Quantum bond vibrations in a C₃₀H₁₈ skeleton with seven six-membered rings

In a Su–Schrieffer–Heeger model without Coulomb terms, 30 π electrons in all, each of spin ½, move on 30 carbon atoms, bonded along 1–2–3–4–5–6–7–8–9–10–11–12–13–14–15–10, 1–26–25–24–3, 4–30–29–28–27–5, 6–11, 7–24, 8–23–22–21–20–9, 13–19–18–17–16–14. The one-electron matrix h has −t on each of the 36 bonds, and each t is the coordinate of its own untruncated oscillator, with the potential (t − 1)²/κ and the quantum ω. In units of an unstrained bond's hopping, κ = 0.5 and ω = 0.2. Enclose the ground energy E, counted from the free oscillators' zero-point energy.

Bounds are rounded outwards (lower ones down, upper ones up), and both terms of a bond's energy are rounded so as to lower it. The tables' gaps come from the printed numbers.

At t = 1, det(x + h) = (x − 1)(x + 1)(x²⁸ − 35x²⁶ + 541x²⁴ − 4885x²² + 28723x²⁰ − 116051x¹⁸ + 331337x¹⁶ − 676855x¹⁴ + 990101x¹² − 1026802x¹⁰ + 738325x⁸ − 353980x⁶ + 105820x⁴ − 17392x² + 1156). The occupied Hückel levels are −2.633, −2.344, −2.162, −1.974, −1.766, −1.596, −1.357, −1.313, −1.215, −1.160, −1.000, −0.895, −0.737, −0.650, −0.425, which before rounding give −42.456. A Lewis structure that doubles 1–26, 2–3, 4–30, 5–27, 6–7, 8–23, 9–20, 10–15, 11–12, 13–19, 14–16, 17–18, 21–22, 24–25, 28–29, at t = 1.5, gives E ≤ −15·2.5 = −37.5.

At any geometry the electrons' energy is at least −tr|X|, with X = h − μ, and tr|X| ≤ tr(A + XA⁻¹X)/2 for every matrix A > 0. That is quadratic in the t's, so H lies above a set of softened harmonic oscillators. For μ = 0 and a diagonal A, each atom adds −A/2. A bond gains −ct², with c the mean of 1/A on its two atoms, and its ground energy is −c/(1 − κc) + (ω/2)(√(1 − κc) − 1).
A = 2.1, as in McClelland's bound, gives E ≥ −30·1.05 − 36(0.625 + 0.0128) = −54.4608. Better, take A = 1.9 on the 18 atoms with two bonds and 2.3 on the twelve atoms with three bonds:
twelve bonds of type 2–2: c = 10/19, 1 − κc = 14/19, energy −0.7143 − 0.0142
twelve bonds of type 2–3: c = 210/437, 1 − κc = 332/437, energy −0.6326 − 0.0129
twelve bonds of type 3–3: c = 10/23, 1 − κc = 18/23, energy −0.5556 − 0.0116
So E ≥ −(18·1.9 + 12·2.3)/2 − 12·0.7285 − 12·0.6455 − 12·0.5672 = −54.1944.

From above, relaxing the bonds to t = 1 + κp, with p the bond order, moves the levels to −3.34, −3.02, −2.80, −2.58, −2.31, −2.07, −1.77, −1.71, −1.56, −1.51, −1.32, −1.18, −0.98, −0.88, −0.60, at an elastic cost of 6.422. From the unrounded levels, that determinant gives E ≤ −48.861, and mixing in states with one phonon and one electron–hole pair gives E ≤ −49.025 (60 ms). The unrounded levels' HOMO–LUMO gap goes from 0.850 to 1.203. The tables give upper minus lower bound relative to the upper bound's gain over Hückel, here 6.569. The choice A = |X|, with μ at the Fermi level, makes the inequality exact at one geometry. At the relaxed one its diagonal is 1.76, 1.73, 2.01, 2.01, 2.03, 1.95, 1.95, 2.02, 2.01, 2.01, 2.03, 1.63, 2.06, 2.06, 1.64, 1.70, 1.76, 1.76, 1.70, 1.73, 1.76, 1.77, 1.72, 2.03, 1.72, 1.77, 1.72, 1.77, 1.76, 1.73. The first two rows are worked above, and each later bound is a separate certificate with a full matrix A.
A | E ≥ | gap
a number | −54.4608 | 83%
by number of bonds | −54.1944 | 79%
|X| with every t ≈ 1.29 | −49.600 | 8.8%
|X| at the relaxed geometry | −49.530 | 7.7%
optimized (10 ms) | −49.519 | 7.5%

At the relaxed geometry the comparison potential touches the true one and is convex, so for classical nuclei that geometry is the global minimum (to 10⁻⁶ in energy). The optimized A leaves frequencies of 0.75 to 0.89 times ω. Against the determinant it loses 0.658, 1.5% of that in the potential's minimum and 98.5% in zero-point energy, while the phonon admixture gains 0.164. Uncertified:
bonds | Hückel p | relaxed t | mean t in the lower bound
1–2, 25–26, 27–28, 29–30 | 0.70 | 1.35 | 1.35
1–26, 21–22, 28–29 | 0.63 | 1.31 | 1.31
2–3, 4–30 | 0.60 | 1.30 | 1.29
3–4, 6–11, 7–8 | 0.45 | 1.21 | 1.21
3–24, 4–5 | 0.55 | 1.28 | 1.28
5–6, 7–24 | 0.46 | 1.22 | 1.22
5–27, 24–25 | 0.59 | 1.29 | 1.29
6–7 | 0.64 | 1.34 | 1.32
8–9 | 0.55 | 1.29 | 1.28
8–23 | 0.59 | 1.30 | 1.29
9–10 | 0.43 | 1.20 | 1.20
9–20 | 0.60 | 1.30 | 1.30
10–11 | 0.51 | 1.25 | 1.25
10–15 | 0.65 | 1.34 | 1.33
11–12 | 0.64 | 1.33 | 1.32
12–13 | 0.58 | 1.29 | 1.29
13–14 | 0.50 | 1.26 | 1.25
13–19, 14–16 | 0.55 | 1.26 | 1.26
14–15 | 0.58 | 1.29 | 1.28
16–17, 18–19 | 0.73 | 1.38 | 1.37
17–18 | 0.60 | 1.28 | 1.28
20–21 | 0.69 | 1.35 | 1.34
22–23 | 0.69 | 1.35 | 1.35

one change | range of relaxed t | E ≥, relaxed A | E ≥, optimized A | E ≤ | gap
ω = 0.03 | as above | −48.962 | −48.962 | −48.888 | 1.2%
ω = 0.3 | as above | −49.863 | −49.840 | −49.095 | 11%
ω = 0.5 | as above | −50.531 | −50.469 | −49.218 | 19%
ω = 1 | as above | −52.200 | −51.979 | −49.460 | 36%
κ = 0.1 | 1.04 to 1.07 | −43.888 | −43.887 | −43.775 | 8.5%
κ = 0.2 | 1.08 to 1.15 | −45.310 | −45.307 | −45.091 | 8.2%
κ = 0.3 | 1.12 to 1.22 | −46.723 | −46.719 | −46.404 | 8.0%
κ = 1.2 | 1.44 to 1.94 | −59.213 | −59.180 | −58.178 | 6.4%
κ = 1.5 | 1.53 to 2.20 | −63.327 | −63.284 | −62.104 | 6.0%